The 1sσ level of SN²²⁺ at R = 0.4 bohr

An electron in ℝ³ has H = −½Δ − 16/r_A − 7/r_B in atomic units, with A and B fixed 0.4 apart. In ξ = (r_A+r_B)/0.4 and η = (r_B−r_A)/0.4, 1sσ has axial angular momentum m = 0, no node in ξ and no node in η. We enclose the 1sσ eigenvalue E.

Bounds are rounded outwards (lower ones down, upper ones up). Gaps and percentages come from the printed numbers, unless stated otherwise.

At R = 0 the level is the 1s state of charge 23, at −529/2. At large R, 1sσ becomes A's n = 1 parabolic state with n₁ = 0, n₂ = 0, at −128. The multipole series −128 − 7/R estimates −145.500, without proof.

With E = −(25/2)p², 2r_Ar_B(H−E) splits into
X = −∂(ξ²−1)∂ + p²(ξ²−1) − 9.2ξ on ξ > 1 and Y = −∂(1−η²)∂ + p²(1−η²) − 3.6η on |η| < 1.
Let α be X's lowest eigenvalue, and β Y's lowest. Both grow with p, and they cancel at the p of 1sσ. So any p and λ with α ≥ λ ≥ −β prove E ≥ −(25/2)p², and the reverse inequalities prove the reverse.

For a lower bound take p = 3.43 and λ = −2.7, and put ν = 9.2/2p = 460/343 and x = 6.86(ξ−1). Expand in Laguerre functions, f = e^(−x/2) Σ cₖLₖ(x). X is the diagonal 13.72(k+1/2) − ν(ν−1) − 9.2, plus D†D with D = x d/dx + x/2 − 117/343. D†D is a sum of squares that link neighbouring k. Dropping the squares that reach k ≥ 2 can only lower X + 2.7. It leaves a diagonal tail ≥ 27.3 and this form, exact in the proof and rounded here:
−0.09746c₀² + 13.62c₁² + (0.3411c₀ + c₁)².
Gaussian elimination, here and below on the exact form, gives the pivots 0.0189 (c₀), 8.46 (c₁). Each negative one counts an eigenvalue under λ, and with no negative pivot, α ≥ −2.7.

On series Σ (2l+1)uₗPₗ(η) of Legendre polynomials, Y − 2.7 has the form Σ [(2l+1)(l²+l−6.3)uₗ² + 3.6(l+1)(uₗ−uₗ₊₁)² + 11.7649(l+1)(l+2)(uₗ−uₗ₊₂)²/(2l+3)]. Dropping the squares that reach l ≥ 6 leaves a tail ≥ 35.7 and this symmetric 6×6 band matrix:
l | diagonal | to l+1 | to l+2 | pivot
0 | 5.143 | −3.6 | −7.843 | 5.14
1 | 12.02 | −7.2 | −14.12 | 9.50
2 | 44.51 | −10.8 | −20.17 | 15.6
3 | 105.4 | −14.4 | −26.14 | 28.0
4 | 175.9 | −18 | – | 50.3
5 | 304.8 | – | – | 190
With no negative pivot, β ≥ 2.7 and E ≥ −(25/2)(3.43)² ≥ −147.1.

For an upper bound keep every square, but set the coefficients with k ≥ 2 or l ≥ 6 to zero, which can only raise α and β. At p = 3.4, λ = −2.75 and ν = 23/17, X + 2.75 gives
−0.1275c₀² + 13.47c₁² + (0.3529c₀ + c₁)² + (−0.6471c₁)²,
which is about −0.0030 at (c₀, c₁) = (1, 0), so α < −2.75. Y − 2.75 gives Σ [(2l+1)(l²+l−6.35)uₗ² + 3.6(l+1)(uₗ−uₗ₊₁)² + 11.56(l+1)(l+2)(uₗ−uₗ₊₂)²/(2l+3)], which is about −2.6 at (u₀, u₁, u₂, u₃, u₄, u₅) = (20, 13, 7, 3, 1, 0). So β < 2.75 and E < −144.5.

Keeping N Laguerre and L Legendre terms, and tuning p, gives these bounds on E. The spreads are the distances between the two bounds on α, and on β, at the true p.
N | L | α spread | β spread | lower | upper | gap/(−E) | time
0 | 0 | – | – | −497 | none | – | 5 ms
2 | 2 | 0.0002 | 7 | −400 | −113 | 197% | 6 ms
2 | 4 | 0.0002 | 1 | −179 | −143 | 25% | 6 ms
2 | 6 | 0.0002 | 0.03 | −146.08 | −145.54 | 0.37% | 7 ms
2 | 8 | 0.0002 | 0.0001 | −145.5845 | −145.5770 | 0.0052% | 8 ms
3 | 10 | 2×10⁻⁶ | 2×10⁻⁷ | −145.577736 | −145.577683 | 3.6×10⁻⁵% | 8 ms
4 | 10 | 5×10⁻⁸ | 2×10⁻⁷ | −145.5776960 | −145.5776901 | 4.1×10⁻⁶% | 7 ms
The first row, with no squares, solves 2p + 4.6/p − 21.16/p² = 12.8. With long cuts but one whole group of squares omitted, the bound is −347 without p²(1−η²) (138% too low), −160 without 3.6(1−η) (9.9% too low) and −147.8 without D†D (1.5% too low). The estimate −145.500 was 0.053% too high.

Uncertified, the eigenfunctions of X and Y for 1sσ have ⟨ξ⟩ = 1.153, ⟨ξ²⟩ = 1.354, ⟨η⟩ = 0.839 and ⟨η²⟩ = 0.731. So ⟨1/r_A⟩ = 5(1.153 + 0.839)/(1.354 − 0.731) = 16.0, ⟨1/r_B⟩ = 5(1.153 − 0.839)/(1.354 − 0.731) = 2.52. Their unrounded values give ⟨−½Δ⟩ = 128 and, by the virial theorem, dE/dR = 45.

Stretching SN²²⁺ in 1sσ, cuts that reach a gap of 0.01% before rounding give:
R | p | N | L | E
0.2 | 1.8 | 3 | 6 | [−164.11, −164.10]
0.4 | 3.4 | 2 | 8 | [−145.59, −145.57]
0.6 | 5.0 | 2 | 9 | [−139.69, −139.67]
1 | 8.2 | 2 | 11 | [−135.02, −135.00]
1.5 | 12 | 2 | 14 | [−132.67, −132.66]
3 | 24 | 2 | 19 | [−130.34, −130.33]